Temple and Schur bounds for Ni₆ as an octahedron

All 6 sites are Ni²⁺ (s = 1). H = Σ J Sᵢ·Sⱼ over 12 bonds (model values, cm⁻¹):
J = 14 on 1–5
J = 12 on 1–3, 1–4, 2–3, 2–6, 3–4, 3–6, 4–5, 4–6, 5–6
J = 10 on 2–5
J = 8 on 1–2
Bound E(S), the lowest energy of total spin S, and find the ground state's spin.

Bounds are rounded outwards (lower ones down, upper ones up), and the squared elements w and the terms of Schur's sum are rounded up. Errors and differences come from the printed numbers.

With S(…) summing spins, H is H₀ = 12 S(1,6)·S(3,5) + 12 S(1,3,5,6)·S(2,4) plus V = −4 S₁·S₂ + 2 S₁·S₅ − 2 S₂·S₅. If S(1,6), S(3,5), S(1,3,5,6) and S(2,4) have spins a, b, c and d, H₀ has Kambe's levels ε = −6 a(a+1) − 6 b(b+1) − 6 d(d+1) + 6 S(S+1). Piece by piece,
  −4 S₁·S₂ ≥ −4×1×1 = −4
  2 S₁·S₅ ≥ −2×1×(1 + 1) = −4
  −2 S₂·S₅ ≥ −2×1×1 = −2
So V ≥ −4 − 4 − 2 = −10.

By Weyl, a sector's nth level is at least its nth ε − 10; ρ is this bound for n = 2. Its first Kambe state has ⟨H⟩ = η ≥ E, where each bond of V adds J × projection factors × the dot product of the groups it joins. V's squared elements w to other states follow from 6j symbols, and only nonzero ones are listed. Temple gives E ≥ η − Σw/(ρ − η) if η < ρ. The Schur complement gives E ≥ L if L < ρ and Σ w/(ε − 10 − L) ≤ η − L.

S = 0, 15 multiplets: (a, b, c, d) = (2, 2, 2, 2) at ε = −108, (2, 2, 1, 1) at −84, (1, 2, 2, 2) at −84, (2, 1, 2, 2) at −84, …
  η = −108 − 4×(1/4)×(1/2)×(−6) + 2×(1/2)×(1/2)×(−3) − 2×(1/2)×(1/4)×(−6) = −105, and ρ = −94.
  To (2, 2, 1, 1) at −84: w = (−4 + 2)²×7/16 = 1.75
  To (1, 2, 2, 2) at −84: w = (−4 − 2)²×7/16 = 15.75
  To (2, 1, 2, 2) at −84: w = (2 + 2)²×7/16 = 7
  To (1, 2, 1, 1) at −60: w = 4²×7/48 < 2.334
  To (2, 1, 1, 1) at −60: w = 2²×7/48 < 0.5834
  To (1, 1, 2, 2) at −60: w = 2²×7/48 < 0.5834
  Temple: E ≥ −105 − 28.0008/11 ≥ −107.55.
  Schur: L = −106.99 works, as 1.75/12.99 + 15.75/12.99 + 7/12.99 + 2.334/36.99 + 0.5834/36.99 + 0.5834/36.99 ≤ 0.135 + 1.213 + 0.539 + 0.064 + 0.016 + 0.016 = 1.983 ≤ 1.99.

S = 1, 36 multiplets: (a, b, c, d) = (2, 2, 1, 2) at ε = −96, (2, 2, 2, 2) at −96, (2, 2, 3, 2) at −96, (2, 2, 0, 1) at −72, …
  η = −96 − 4×(1/4)×(1/2)×(−3) + 2×(1/2)×(1/2)×(−5) − 2×(1/2)×(1/4)×(−3) = −96.25. The lowest ε is degenerate, so Weyl's E ≥ −106 stands.

Diagonalization certifies −106.07814 ≤ E(0) ≤ −106.07813. Errors from that upper end, relative to η − E ≈ −105 + 106.07813 = 1.07813, with Schur and Ritz keeping the lowest Kambe states exactly:
  Weyl: ≥ −118 (1106%)
  Temple: ≥ −107.55 (137%)
  1 state: ≥ −106.99 (85%), ≤ −105 (100%)
  4 states: ≥ −106.121 (4.0%), ≤ −105.97 (10%)
  7 states: ≥ −106.097 (1.8%), ≤ −106.005 (6.8%)
  10 states: ≥ −106.07819 (<0.01%), ≤ −106.07790 (0.021%)
With the true second level, about −86.07, in place of ρ, Temple's formula would give −105 − 28.0008/18.93 ≈ −106.48, an error of 37%.

For other spins Weyl gives E(2) ≥ −82 from (2, 2, 0, 2), E(3) ≥ −46 from (2, 2, 1, 2), E(4) ≥ 2 from (2, 2, 2, 2), and no less for the rest. So S = 0 is lowest, by between −106 + 106.07813 = 0.07813 and −96.25 + 106.07814 = 9.82814 cm⁻¹.